Uncertainty principles compared for a quadratic-plus-quartic potential in three dimensions

(a) A particle in three dimensions has H = −∇² + V with V = r⁴ + 4r² (ħ²/2m = 1). E₀ is its lowest energy. Find which inequalities for the kinetic energy T bound E₀, and how well.
(b) As in (a), with V = 2r⁴ + 4r².
(c) As in (a), with V = 9r⁴ + 4r².

Bounds are rounded outwards (lower ones down, upper ones up). Gaps and percentages come from the rounded numbers as printed.

(a) The ground state has no node, so work among radial states. Here ∇²ψ = ψ″ + 2ψ′/r, with weight r².

The radial field r^q has divergence (q + 2)r^(q − 1), so Cauchy–Schwarz gives 4T⟨r^(2q)⟩ ≥ (q + 2)²⟨r^(q − 1)⟩². The power means ⟨r^k⟩^(1/k) grow with k.

Hardy, q = −1. T ≥ (1/4)⟨1/r²⟩, so H ≥ U = r⁴ + 4r² + 1/(4r²), and
  r²(U − 2) = r⁶ + 4r⁴ − 2r² + 1/4 = 4(r² − 1/4)² + r⁶ ≥ 0
gives E₀ ≥ 2.

Coulomb, q = 0. With s = 1/⟨1/r⟩, T ≥ 1/s², while ⟨r⁴⟩ ≥ s⁴ and ⟨r²⟩ ≥ s². So ⟨H⟩ ≥ F = s⁴ + 4s² + 1/s², and
  s²(F − 21/5) = s⁶ + 4s⁴ − 21s²/5 + 1 = s²(s² − 1/2)² + 5(s² − 89/200)² + 79/8000 ≥ 0
gives E₀ ≥ 21/5 = 4.2.

Heisenberg, q = 1. With s = √⟨r²⟩, T ≥ 9/(4s²), while ⟨r⁴⟩ ≥ s⁴ and ⟨r²⟩ = s². So ⟨H⟩ ≥ F = s⁴ + 4s² + 9/(4s²), and
  s²(F − 97/15) = s⁶ + 4s⁴ − 97s²/15 + 9/4 = (s² − 2/3)²(s² + 13/3) + (s² − 17/30)² + 2/675 ≥ 0
gives E₀ ≥ 97/15 > 6.466.

Upper bound. The mean energy of any trial state is at least E₀. The state ψ = e^(−ar²/2) has ⟨rⁿ⁺²⟩/⟨rⁿ⟩ = (n + 3)/(2a), and kinetic energy 3a/2. So ⟨H⟩ = 3a/2 + 15/(4a²) + 6/a, which has a minimum near a = 2.46, and a = 5/2 gives E₀ ≤ 15/4 + 3/5 + 12/5 = 27/4 = 6.75.

So 6.466 ≤ E₀ ≤ 6.750, a gap of 4.2% of the zero-point energy. Numerically (uncertified) E₀ ≈ 6.7396. On the same scale the lower bounds 2.000, 4.200 and 6.466 miss it by 70%, 38% and 4.1%, and the upper by 0.15%.

(b) Hardy, q = −1. T ≥ (1/4)⟨1/r²⟩, so H ≥ U = 2r⁴ + 4r² + 1/(4r²), and
  r²(U − 52/25) = 2r⁶ + 4r⁴ − 52r²/25 + 1/4 = 2r²(r² − 1/5)² + (24/5)(r² − 9/40)² + 7/1000 ≥ 0
gives E₀ ≥ 52/25 = 2.08.

Coulomb, q = 0. With s = 1/⟨1/r⟩, T ≥ 1/s², while ⟨r⁴⟩ ≥ s⁴ and ⟨r²⟩ ≥ s². So ⟨H⟩ ≥ F = 2s⁴ + 4s² + 1/s², and
  s²(F − 35/8) = 2s⁶ + 4s⁴ − 35s²/8 + 1 = (s² − 5/12)²(2s² + 17/3) + 7/432 ≥ 0
gives E₀ ≥ 35/8 = 4.375.

Heisenberg, q = 1. With s = √⟨r²⟩, T ≥ 9/(4s²), while ⟨r⁴⟩ ≥ s⁴ and ⟨r²⟩ = s². So ⟨H⟩ ≥ F = 2s⁴ + 4s² + 9/(4s²), and
  s²(F − 41/6) = 2s⁶ + 4s⁴ − 41s²/6 + 9/4 = 2s²(s² − 1/2)² + 6(s² − 11/18)² + 1/108 ≥ 0
gives E₀ ≥ 41/6 > 6.8333.

Upper bound. The state ψ = e^(−ar²/2) has ⟨rⁿ⁺²⟩/⟨rⁿ⟩ = (n + 3)/(2a), and kinetic energy 3a/2. So ⟨H⟩ = 3a/2 + 15/(2a²) + 6/a, which has a minimum near a = 2.76, and a = 8/3 gives E₀ ≤ 4 + 135/128 + 9/4 = 935/128 < 7.3047.

A more flexible state does better. Take ψ = (1 + r²/2)φ with φ = e^(−7r²/4), so that ψ′/φ = −7r³/4 − 5r/2. Averaging over the normalized φ², ⟨rⁿ⁺²⟩/⟨rⁿ⟩ = (n + 3)/7, so ⟨r²⟩ = 3/7, ⟨r⁴⟩ = 15/49, ⟨r⁶⟩ = 15/49 and ⟨r⁸⟩ = 135/343. Then
  norm = ⟨r⁴/4 + r² + 1⟩ = 15/196 + 3/7 + 1 = 295/196
  kinetic = ⟨49r⁶/16 + 35r⁴/4 + 25r²/4⟩ = 15/16 + 75/28 + 75/28 = 705/112
  potential = ⟨r⁸/2 + 3r⁶ + 6r⁴ + 4r²⟩ = 135/686 + 45/49 + 90/49 + 12/7 = 3201/686
and E₀ ≤ (705/112 + 3201/686)/(295/196) = 60153/8260 < 7.2825.

So 6.8333 ≤ E₀ ≤ 7.2825, a gap of 6.2% of the zero-point energy. Numerically (uncertified) E₀ ≈ 7.27896. On the same scale the lower bounds 2.0800, 4.3750 and 6.8333 miss it by 71%, 40% and 6.1%, and the upper bounds 7.3047 and 7.2825 by 0.35% and 0.049%.

(c) Hardy, q = −1. T ≥ (1/4)⟨1/r²⟩, so H ≥ U = 9r⁴ + 4r² + 1/(4r²), and
  r²(U − 19/8) = 9r⁶ + 4r⁴ − 19r²/8 + 1/4 = 9r²(r² − 1/6)² + 7(r² − 3/16)² + 1/256 ≥ 0
gives E₀ ≥ 19/8 = 2.375.

Coulomb, q = 0. With s = 1/⟨1/r⟩, T ≥ 1/s², while ⟨r⁴⟩ ≥ s⁴ and ⟨r²⟩ ≥ s². So ⟨H⟩ ≥ F = 9s⁴ + 4s² + 1/s², and
  s²(F − 21/4) = 9s⁶ + 4s⁴ − 21s²/4 + 1 = 9s²(s² − 1/3)² + 10(s² − 5/16)² + 3/128 ≥ 0
gives E₀ ≥ 21/4 = 5.25.

Heisenberg, q = 1. With s = √⟨r²⟩, T ≥ 9/(4s²), while ⟨r⁴⟩ ≥ s⁴ and ⟨r²⟩ = s². So ⟨H⟩ ≥ F = 9s⁴ + 4s² + 9/(4s²), and
  s²(F − 17/2) = 9s⁶ + 4s⁴ − 17s²/2 + 9/4 = 9s²(s² − 1/2)² + 13(s² − 43/104)² + 23/832 ≥ 0
gives E₀ ≥ 17/2 = 8.5.

Upper bound. The state ψ = e^(−ar²/2) has ⟨rⁿ⁺²⟩/⟨rⁿ⟩ = (n + 3)/(2a), and kinetic energy 3a/2. So ⟨H⟩ = 3a/2 + 135/(4a²) + 6/a, which has a minimum near a = 3.93, and a = 4 gives E₀ ≤ 6 + 135/64 + 3/2 = 615/64 < 9.6094.

A more flexible state does better. Take ψ = (1 + r²)φ with φ = e^(−21r²/8), so that ψ′/φ = −21r³/4 − 13r/4. Averaging over the normalized φ², ⟨rⁿ⁺²⟩/⟨rⁿ⟩ = 2(n + 3)/21, so ⟨r²⟩ = 2/7, ⟨r⁴⟩ = 20/147, ⟨r⁶⟩ = 40/441 and ⟨r⁸⟩ = 80/1029. Then
  norm = ⟨r⁴ + 2r² + 1⟩ = 20/147 + 4/7 + 1 = 251/147
  kinetic = ⟨441r⁶/16 + 273r⁴/8 + 169r²/16⟩ = 5/2 + 65/14 + 169/56 = 569/56
  potential = ⟨9r⁸ + 22r⁶ + 17r⁴ + 4r²⟩ = 240/343 + 880/441 + 340/147 + 8/7 = 18988/3087
and E₀ ≤ (569/56 + 18988/3087)/(251/147) < 9.5531.

So 8.5000 ≤ E₀ ≤ 9.5531, a gap of 11% of the zero-point energy. Numerically (uncertified) E₀ ≈ 9.54353. On the same scale the lower bounds 2.3750, 5.2500 and 8.5000 miss it by 75%, 45% and 11%, and the upper bounds 9.6094 and 9.5531 by 0.69% and 0.10%.